Moment hierarchy for a Kitaev–Heisenberg-type model on a three-coordinated hexagonal net, K = (1, 1), J = −0.1

Spins 1/2 with Pauli matrices σ = (X, Y, Z) sit on an infinite three-coordinated hexagonal net. Its 3D cell has six sites (A1 to A6), and A2(0,1,0) is A2 shifted by (0,1,0) cells. Each cell's nine bonds form two symmetry classes:
class 1, K₁ = 1: x-bonds A1–A2(0,1,0), A3–A4(1,0,0), A5–A6(−1,−1,0); y-bonds A1–A2, A3–A4, A5–A6 (making chains)
class 2, K₂ = 1: z-bonds A1–A6(0,0,1), A2–A3, A4–A5 (making dimers)
H = Σ K σᵞᵢσᵞⱼ + J Σ σᵢ·σⱼ counts each bond once, with J = −0.1. Here γ is the bond's own axis. Bound the ground-state energy per site, e.

Bounds and proved ranges are rounded outwards (lower ends down, upper ends up). Gaps and percentages come from the printed numbers.

Let k₁, k₂ be the means of ⟨σᵞσᵞ⟩ over each class and c₁, c₂ those of ⟨σ·σ⟩ over each class. Then e = k₁ + 0.5 k₂ − 0.1 c₁ − 0.05 c₂. A symmetry that permutes the bonds' axes permutes X, Y and Z with them, by a rotation that includes time reversal if the permutation is odd. One bond is diagonal in Bell states, with levels −0.7, −1.1, 0.9, 0.9. Term by term, e ≥ −(3/2) × 1.1 = −1.6500.

Any state bounds e from above. These repeat a unit along the given cell vectors, perhaps with commuting or disjoint gates on top, so that interval arithmetic can evaluate them on the infinite lattice.
optimized unit | repeated by | e ≤
twelve unentangled spins | (1,0,0) (0,1,0) (0,0,2) | −0.55 + 10⁻⁶
twelve spins with 18 commuting gates exp(−iθSᶻSᶻ), one a bond, in local axes | (1,0,0) (0,1,0) (0,0,2) | −0.7749
one 13-site and one 11-site cluster | (2,0,0) (1,0,−1) (0,2,0) | −0.7205
one 15-site and one 9-site cluster joined by four 4-site, two 3-site and one 2-site gate | (1,2,0) (1,0,0) (0,0,2) | −0.7898

The matrix ⟨P†Q⟩ over any list of operators is positive semidefinite in every state. A ground state averaged over symmetries keeps its energy, so entries can be equated under translations and 12 point operations, and many vanish or coincide by spin symmetries and time reversal. Optimizing over the remaining entries, or moments, is a semidefinite program, whose dual certificate is verified in interval arithmetic. The list is centred on A1, with 1 included, and reach is the sum of an operator's sites' distances from the centre, in bonds. For example, with A1, A2(0,1,0), A2, A6(0,0,1) as sites 0 to 3, the matrix's real part includes
P \ Q | X₀ | X₁ | X₂ | iZ₀Y₂ | iZ₀Y₃
X₀ | 1 | k₁ | ⟨X₀X₂⟩ | k₁ | ⟨Y₀Y₃⟩
X₁ | k₁ | 1 | ⟨X₁X₂⟩ | 0 | 0
X₂ | ⟨X₀X₂⟩ | ⟨X₁X₂⟩ | 1 | −⟨Z₀Z₂⟩ | 0
iZ₀Y₂ | k₁ | 0 | −⟨Z₀Z₂⟩ | 1 | ⟨Y₂Y₃⟩
iZ₀Y₃ | ⟨Y₀Y₃⟩ | 0 | 0 | ⟨Y₂Y₃⟩ | 1

rung | operators added (how many) | moments | e ≥ | relative gap to −0.7898 | uncertified k₁, k₂, c₁, c₂ | seconds
1 | X, Y, Z to reach 1 (12); H's own bond strings to reach 1 (9) | 10 | −0.9527 | 21% | −0.58, −0.58, 0.58, 0.58 | <0.1
2 | X, Y, Z to reach 3 (66); H's own bond strings to reach 3 (27) | 227 | −0.9527 | 21% | −0.58, −0.58, 0.58, 0.58 | <0.1
3 | other Pauli strings on bonds to reach 3 (54) | 347 | −0.8918 | 13% | −0.55, −0.56, 0.42, 0.35 | 0.1
4 | products of spins two steps apart to reach 2 (81) | 736 | −0.8793 | 11% | −0.54, −0.56, 0.42, 0.34 | 0.3
5 | three-spin products to reach 3 (243) | 1366 | −0.8651 | 9.5% | −0.53, −0.54, 0.43, 0.37 | 2
6 | X, Y, Z to reach 4 (138); H's own bond strings to reach 5 (63); other Pauli strings on bonds to reach 5 (126) | 4163 | −0.8601 | 8.9% | −0.53, −0.54, 0.41, 0.34 | 15
Three-spin products live on connected triples.

Starting from rung 5's −0.8651, each group of operators is either dropped or extended by one shell, and the extensions' gains were used to choose rung 6:
operators | e ≥ if dropped | next reach (how many) | moments | e ≥ if extended
X, Y, Z | −0.8673 | 4 (138) | 2754 | −0.8627
H's own bond strings | −0.8651 | 5 (63) | 1972 | −0.8648
other Pauli strings on bonds | −0.8672 | 5 (126) | 2169 | −0.8616
products of spins two steps apart | −0.8661 | not run | – | –
three-spin products | −0.8793 | 5 (324) | 3159 | −0.8646
Dropping three-spin products costs most, 0.0142 or 19% of that rung's gap. Of the extensions that were run, that of other Pauli strings on bonds gains most, 0.0035 or 4.6% of that rung's gap. Adding other Pauli strings on bonds gained 0.0609 at first, but only 0.0021 of that is lost by dropping them now.

Rung 6 raises the −1.6500 found by hand to −0.8601, with a separate certificate that isn't printed. So −0.8601 ≤ e ≤ −0.7898, which is 0.2398 to 0.3101 below the unentangled state's −0.55. Minimizing and maximizing a mean under rung 5 and e ≤ −0.7898 bounds it too.
symmetry-averaged mean | rung 6, uncertified | best trial state | proved range
k₁ | −0.531 | −0.412 | −0.657 to −0.284
k₂ | −0.542 | −0.631 | −0.868 to −0.141
c₁ | 0.413 | 0.705 | not run
c₂ | 0.340 | −0.162 | ≥ −1.312

At other values of J, rung 5 and a state with commuting gates, its repeating unit and angles chosen afresh for each row, give these bounds, beside the rung's uncertified means:
J | e ≥ | e ≤ | relative gap | k₁ | k₂ | c₁ | c₂
−0.7 | −1.3070 | −1.1367 | 15% | −0.48 | −0.53 | 0.57 | 0.48
−0.5 | −1.1494 | −1.0382 | 11% | −0.49 | −0.54 | 0.54 | 0.44
−0.3 | −1.0010 | −0.9021 | 11% | −0.51 | −0.54 | 0.51 | 0.41
0.1 | −1.0269 | −0.9182 | 12% | −0.54 | −0.54 | −1.48 | −1.48
0.3 | −1.4795 | −1.3261 | 12% | −0.53 | −0.53 | −1.52 | −1.52
0.7 | −2.3965 | −2.1518 | 11% | −0.53 | −0.53 | −1.53 | −1.53